Stark shift of silylamine at 40 kV/cm

Treat silylamine (SMILES N[SiH3]) as a rigid rotor with principal axes a, b and c, ignoring nuclear spin and any torsion or inversion (whose tunnelling can average away a component of a real dipole). Its calculated dipole (B3LYP/def2-SVPD) is 0.99 D along the a axis and 0.77 D along the c axis. With no angular momentum about the field, a state is a function of the field's direction n = (x, y, z) in the frame (a, b, c). In GHz, with its rounded rotational constants, a coupling of 0.5034 per D·kV/cm and L = −i n×∇ on the unit sphere,

H = 67.96 L_x² + 12.48 L_y² + 12.07 L_z² − 19.9x − 15.5z.

Bound its lowest eigenvalue E, and how well 40 kV/cm orients the dipole. All claims are about this model, not about experiment.

Bounds, including derived ones and any figure marked "at least", are rounded outwards (lower ones down, upper ones up), and the field term's minimum is rounded down. Gaps and percentages come from the printed bounds.

The field term alone gives E ≥ −25.2242. To use the kinetic energy, take Barta's bound E ≥ min Hψ/ψ with ψ = exp(k·n). The linear part of this local energy is (24.55k_x − 19.9)x + (80.44k_z − 15.5)z, when k_y = 0, and the rest is −67.96(n×k)_x² − 12.48(n×k)_y² − 12.07(n×k)_z². Cancelling the linear part, with k ≈ (0.811, 0, 0.193), proves E ≥ −10.46. The better choice k = (0.6, 0, 0.17) has

Hψ/ψ ≈ −5.17x − 1.825z − 0.361x² + 2.546xz − 6.309y² − 4.493z².

Add 6.31(x² + y² + z² − 1), which is zero, and complete the squares:

5.949(x + 0.214z − 0.4345)² + 0.000756y² + 1.545(z − 0.2327)² − 7.517.

Done in exact fractions, this gives E ≥ −7.52.

From above, k = (0.7, 0, 0.18) has |⟨n⟩| = coth 2|k| − 1/(2|k|) = 0.425777, with |k| = 0.722772, and energy (0.425777/0.722772)(12.275·0.7² + 40.22·0.18² − 19.9·0.7 − 15.5·0.18). Hence E ≤ −5.538.

For a convergent ladder, keep the spherical harmonics up to J, and within the rest replace the field term by its minimum, about −25.2242. That lowers H and leaves only shell J + 1 coupled; higher shells lie above 12.07(J + 2)(J + 3) − 25.2242. At J = 0 the coupled levels solve E = −19.9²/[3(−0.67 − E)] − 15.5²/[3(55.22 − E)], the rest of shell 1 lies at 54.81, and the bound is the least of all these.

J | lower | Ritz (upper) | gap/|E| | time
0 | −13 | 0 | 233% | 4 ms
1 | −5.67 | −5.34 | 5.9% | 5 ms
2 | −5.5800 | −5.5775 | 0.045% | 7 ms
3 | −5.5796057 | −5.5795999 | 0.00010% | 6 ms
4 | −5.5796053 | −5.5796052 | 1.8×10⁻⁶% | 7 ms

So the exponentials miss E by 35% from below and 0.75% from above, and the ladder passes them at J = 1 and J = 2. Second-order perturbation theory, −(19.9²/24.55 + 15.5²/80.44)/3 = −6.372, is too low by at least 0.79. Harmonic libration about the field, with quanta 25.09 and 40.91, gives half their sum less 25.2242, or 7.776, too high by at least 13. Taken alone, the dipole along a gives [−4.7281, −4.7280] and the dipole along c gives [−0.98804, −0.98803]; their sum is too low by at least 0.13.

E is concave in the field, and its slope against the relative field is −√(19.9² + 15.5²)⟨cos⟩, for the angle between dipole and field. At 39.6 and 40.4 kV/cm it is at least −5.48028 and −5.67956, against at most −5.5796 midway. So (−5.48028 + 5.5796)/0.01 ≤ √(19.9² + 15.5²)⟨cos⟩ ≤ (−5.5796 + 5.67956)/0.01, and for silylamine ⟨cos⟩ lies in [0.3937, 0.3963]. The last Ritz state has ⟨n⟩ = (0.415, 0, 0.109), uncertified, for a dipole along (0.789, 0, 0.614). The next eigenvalue of this H, 24.55 above E without a field, lies in [26.46734, 26.46735] by the last row's matrices, which is 32.0469 to 32.0470 above it.

Gaps and ratios use the printed bounds unless stated. Intermediate decimals and uncertified values are each rounded from full precision. The comparisons with E use the table's best bounds, which are tighter than the worked exponentials'.